Overlapping pair projectors on a graph of six sites and seven bonds

Each site has d states, and Pᵢⱼ projects two sites on the pair state (i,j) = Σₖ|kk⟩/√d. Enclose the lowest eigenvalue E₀ of
  (a) H = −4P₁₂ − 3P₁₃ − 3P₂₃ − P₃₄ − 3P₄₅ − 3P₄₆ − 4P₅₆, with d = 5
  (b) H = −3P₁₂ − 2P₁₃ − 2P₂₃ − 3P₃₄ − 2P₄₅ − 2P₄₆ − 3P₅₆, with d = 3
  (c) H = −P₁₂ − 2P₁₃ − 2P₂₃ − P₃₄ − 2P₄₅ − 2P₄₆ − P₅₆, with d = 5

Bounds, including intermediate ones, are rounded outwards (lower ones down, upper ones up). Percentages come from the rounded numbers as printed.

(a) Giving each term its own lowest eigenvalue, E₀ ≥ −21. Two projectors that share a site obey PP′P = P/d², so their ranges overlap by 1/d. Divide each bond's coupling into weights w for its two ends. Around one site, Σ wP is then at most the top eigenvalue of the Gram matrix with diagonal w and other entries √(ww′)/d. That matrix is diagonal plus rank one, so a number λ, no less than any w, is at least that eigenvalue if Σ w/(dλ − (d − 1)w) ≤ 1. Split −H into the left sides of
  2P₁₂ + 2P₁₃ ≤ 2.4, as 2/4 + 2/4 = 1
  2P₁₂ + 2P₂₃ ≤ 2.4, as 2/4 + 2/4 = 1
  P₁₃ + P₂₃ + (1/2)P₃₄ ≤ 1.26, as 1/2.3 + 1/2.3 + 0.5/4.3 ≤ 0.9859
  (1/2)P₃₄ + P₄₅ + P₄₆ ≤ 1.26, as 0.5/4.3 + 1/2.3 + 1/2.3 ≤ 0.9859
  2P₄₅ + 2P₅₆ ≤ 2.4, as 2/4 + 2/4 = 1
  2P₄₆ + 2P₅₆ ≤ 2.4, as 2/4 + 2/4 = 1
So E₀ ≥ −12.12.

For an upper bound, take 3a + b + c with a = (1,2)(3,4)(5,6), b = (1,2)(3,5)(4,6), c = (1,2)(3,6)(4,5). Two such products, drawn together, form loops, and overlap by d^(loops − pairs). Pᵢⱼ multiplies that by 1 if i and j are an odd number of steps apart on a loop, by 1/d if an even number, and by 1/d² if on different loops. So
  ⟨a|H|a⟩ = −(9 + 12/25) = −237/25
  ⟨a|b⟩ = 1/5, ⟨a|H|b⟩ = −(1/5)(12 + 3/5 + 6/25) = −321/125
  ⟨a|c⟩ = 1/5, ⟨a|H|c⟩ = −(1/5)(12 + 3/5 + 6/25) = −321/125
  ⟨b|H|b⟩ = −(7 + 14/25) = −189/25
  ⟨b|c⟩ = 1/5, ⟨b|H|c⟩ = −(1/5)(10 + 5/5 + 6/25) = −281/125
  ⟨c|H|c⟩ = −(7 + 14/25) = −189/25
and ⟨H⟩ = [9·(−237/25) + 6·(−321/125) + 6·(−321/125) − 189/25 + 2·(−281/125) − 189/25]/[9 + 6·(1/5) + 6·(1/5) + 1 + 2·(1/5) + 1] ≤ −9.8371.

Hence −12.12 ≤ E₀ ≤ −9.8371, a gap of 25% of the trial energy's depth below the spectrum's mean (at −21/25).

(b) Term by term, E₀ ≥ −17. Split −H into the left sides of
  (3/2)P₁₂ + P₁₃ ≤ 1.73, as 1.5/2.19 + 1/3.19 ≤ 0.9985
  (3/2)P₁₂ + P₂₃ ≤ 1.73, as 1.5/2.19 + 1/3.19 ≤ 0.9985
  P₁₃ + P₂₃ + (3/2)P₃₄ ≤ 2, as 1/4 + 1/4 + 1.5/3 = 1
  (3/2)P₃₄ + P₄₅ + P₄₆ ≤ 2, as 1.5/3 + 1/4 + 1/4 = 1
  P₄₅ + (3/2)P₅₆ ≤ 1.73, as 1/3.19 + 1.5/2.19 ≤ 0.9985
  P₄₆ + (3/2)P₅₆ ≤ 1.73, as 1/3.19 + 1.5/2.19 ≤ 0.9985
So E₀ ≥ −10.92.

For an upper bound, take 5a + b + c with a = (1,2)(3,4)(5,6), b = (1,2)(3,5)(4,6), c = (1,3)(2,4)(5,6). So
  ⟨a|H|a⟩ = −(9 + 8/9) = −89/9
  ⟨a|b⟩ = 1/3, ⟨a|H|b⟩ = −(1/3)(11 + 2/3 + 4/9) = −109/27
  ⟨a|c⟩ = 1/3, ⟨a|H|c⟩ = −(1/3)(11 + 2/3 + 4/9) = −109/27
  ⟨b|H|b⟩ = −(5 + 12/9) = −19/3
  ⟨b|c⟩ = 1/9, ⟨b|H|c⟩ = −(1/9)(13 + 4/3) = −43/27
  ⟨c|H|c⟩ = −(5 + 12/9) = −19/3
and ⟨H⟩ = [25·(−89/9) + 10·(−109/27) + 10·(−109/27) − 19/3 + 2·(−43/27) − 19/3]/[25 + 10·(1/3) + 10·(1/3) + 1 + 2·(1/9) + 1] = −9283/915 ≤ −10.1453.

Hence −10.92 ≤ E₀ ≤ −10.1453, a gap of 9.4% of the trial energy's depth below the spectrum's mean (at −17/9). Numerically (uncertified) E₀ ≈ −10.3486, so the lower bound has 74% of the slack.

(c) Term by term, E₀ ≥ −11. Split −H into the left sides of
  (1/2)P₁₂ + (1/2)P₁₃ ≤ 0.6, as 0.5/1 + 0.5/1 = 1
  (1/2)P₁₂ + (1/2)P₂₃ ≤ 0.6, as 0.5/1 + 0.5/1 = 1
  (3/2)P₁₃ + (3/2)P₂₃ + (1/2)P₃₄ ≤ 1.85, as 1.5/3.25 + 1.5/3.25 + 0.5/7.25 ≤ 0.9921
  (1/2)P₃₄ + (3/2)P₄₅ + (3/2)P₄₆ ≤ 1.85, as 0.5/7.25 + 1.5/3.25 + 1.5/3.25 ≤ 0.9921
  (1/2)P₄₅ + (1/2)P₅₆ ≤ 0.6, as 0.5/1 + 0.5/1 = 1
  (1/2)P₄₆ + (1/2)P₅₆ ≤ 0.6, as 0.5/1 + 0.5/1 = 1
So E₀ ≥ −61/10 = −6.1.

For an upper bound, take a + b + c with a = (1,3)(2,5)(4,6), b = (1,3)(2,6)(4,5), c = (1,5)(2,3)(4,6). So
  ⟨a|H|a⟩ = −(4 + 7/25) = −107/25
  ⟨a|b⟩ = 1/5, ⟨a|H|b⟩ = −(1/5)(6 + 1/5 + 4/25) = −159/125
  ⟨a|c⟩ = 1/5, ⟨a|H|c⟩ = −(1/5)(6 + 1/5 + 4/25) = −159/125
  ⟨b|H|b⟩ = −(4 + 7/25) = −107/25
  ⟨b|c⟩ = 1/25, ⟨b|H|c⟩ = −(1/25)(9 + 2/5) = −47/125
  ⟨c|H|c⟩ = −(4 + 7/25) = −107/25
and ⟨H⟩ = [−107/25 + 2·(−159/125) + 2·(−159/125) − 107/25 + 2·(−47/125) − 107/25]/[1 + 2·(1/5) + 2·(1/5) + 1 + 2·(1/25) + 1] = −467/97 ≤ −4.8144.

Hence −6.1 ≤ E₀ ≤ −4.8144, a gap of 29% of the trial energy's depth below the spectrum's mean (at −11/25).